Temple's bound with a proved gap for an 11-site piece of the triangular lattice in the Hubbard model

The sites, with one orbital each, lie on a triangular grid:

   1   2       3   4
 5       6   7       8
   9          10  11

The 11 nearest-neighbour bonds are 1–2, 3–4, 6–7, 10–11, 1–5, 2–6, 3–7, 4–8, 5–9, 7–10 and 8–11. The Hamiltonian is H = −t Σ hᵢⱼ + U Σ nᵢ↑nᵢ↓, where hᵢⱼ = Σσ (c†ᵢσ cⱼσ + h.c.) hops along a bond. Here t = 1 and U = 0.5, so energies are in units of t.

With seven electrons and total spin 1/2, this finite lattice model has 29,040 multiplets, with energies E₀ ≤ E₁ ≤ …. We bound E₀ from both sides, using only products of the Hamiltonian with vectors.

Bounds are rounded outwards: lower ones (including Temple's ρ) down, and upper ones (the mean energies) up. Differences and percentages come from the printed numbers.

Temple's inequality says that a state with mean energy m and variance σ² gives E₀ ≥ m − σ²/(ρ − m), provided that m < ρ ≤ E₁. It follows from ⟨(H − E₀)(H − ρ)⟩ ≥ 0. A Ritz value for E₁ is an upper bound, so it can't serve as ρ. But the repulsion is positive, so no level Eⱼ falls as U grows, and at U = 0 all are known. The one-electron levels are ±2.1566, ±1.7321, ±1.3138, ±1, ±0.7892 and 0. Listing their occupations from the lowest up, the free doublets begin:

level | occupations | energy
E₀ | 2221 | −11.4050
E₁ | 22201 | −11.1942
E₂ | 2212 | −11.0912
E₃–E₄ | 22111 | −10.8804
E₅ | 2122 | −10.6729

The free E₁ gives ρ = −11.195, but at U = 0.5 the best trial state has m = −10.893400, which is above it. So start from E₅ ≥ −10.673 and raise U in steps, with the start and the steps planned from the numerical low spectrum up to the final U. Eⱼ ≥ x means that at most j levels lie below x, so finding i of them in a window under x leaves at most j − i below the window, there and at all larger U. Residuals verify each value to 10⁻⁴ (0.4 s in all, without the planning).

U | known | eigenvalues found below that | conclusion
0.15 | E₅ ≥ −10.673 | −10.7126, −10.7281 | E₃ ≥ −10.729
0.3 | E₃ ≥ −10.729 | −10.7506 | E₂ ≥ −10.751
0.35 | E₂ ≥ −10.751 | −10.8035 | E₁ ≥ −10.804

So ρ = −10.804 is valid at U = 0.5, whereas such a chain from E₂ or E₃ is estimated to end near −11.14 or −10.97. The trial states are Lanczos vectors grown from the free ground doublet, which has Σ⟨nᵢ↑nᵢ↓⟩ = 0.114 + 0.069 + 2×0.067 + 2×0.112 + 0.140 + 0.102 + 0.159 + 0.124 + 0.027 = 1.093, and so m ≈ −11.4050 + 0.5×1.093. The tridiagonal matrix begins with −10.86, −5.52, −5.93, −3.33, −2.44 on its diagonal and 0.39, 1.81, 2.63, 4.20 beside it. Lehmann's bound is Temple's for the vector of the same Krylov space that makes it highest. Widths are shares of the 0.0354 that m gains in all.

Lanczos steps | m ≥ E₀ | σ² | ρ − m | Temple | width | Lehmann | width
0 | −10.858 | 0.155 | 0.054 | −13.73 | 8113% | −13.73 | 8113%
1 | −10.8869 | 0.0176 | 0.0829 | −11.10 | 602% | −11.08 | 545%
2 | −10.891 | 0.00637 | 0.087 | −10.965 | 209% | −10.944 | 150%
3 | −10.892 | 0.00314 | 0.088 | −10.928 | 102% | −10.913 | 59%
4 | −10.8926 | 0.00168 | 0.0886 | −10.912 | 55% | −10.9025 | 28%
6 | −10.8931 | 0.000771 | 0.0891 | −10.9018 | 25% | −10.8966 | 9.9%
8 | −10.8933 | 0.000256 | 0.0893 | −10.8962 | 8.2% | −10.8945 | 3.4%
10 | −10.89337 | 0.000082 | 0.08937 | −10.89429 | 2.6% | −10.89377 | 1.1%
12 | −10.89339 | 0.000032 | 0.08939 | −10.89375 | 1.0% | −10.89354 | 0.42%
15 | −10.893400 | 0.0000027 | 0.089400 | −10.893431 | 0.088% | −10.893418 | 0.051%

Taking E₀ ≈ −10.893400, after one step the upper bound is off by 0.0065 and Temple's by 0.21. The inequality allows the admixed states to sit at ρ, 0.0894 above E₀, while their typical excitation energy σ²/(m − E₀) is 0.0176/0.0065 ≈ 2.7. The numerical E₁ ≈ −10.647 in place of ρ would narrow Temple's last bracket by a factor of 2.76. Temple's last bound is −10.893431, and Lehmann's best gives −10.893418 ≤ E₀ ≤ −10.893400. This doublet is nondegenerate, with the next at least 0.089400 higher.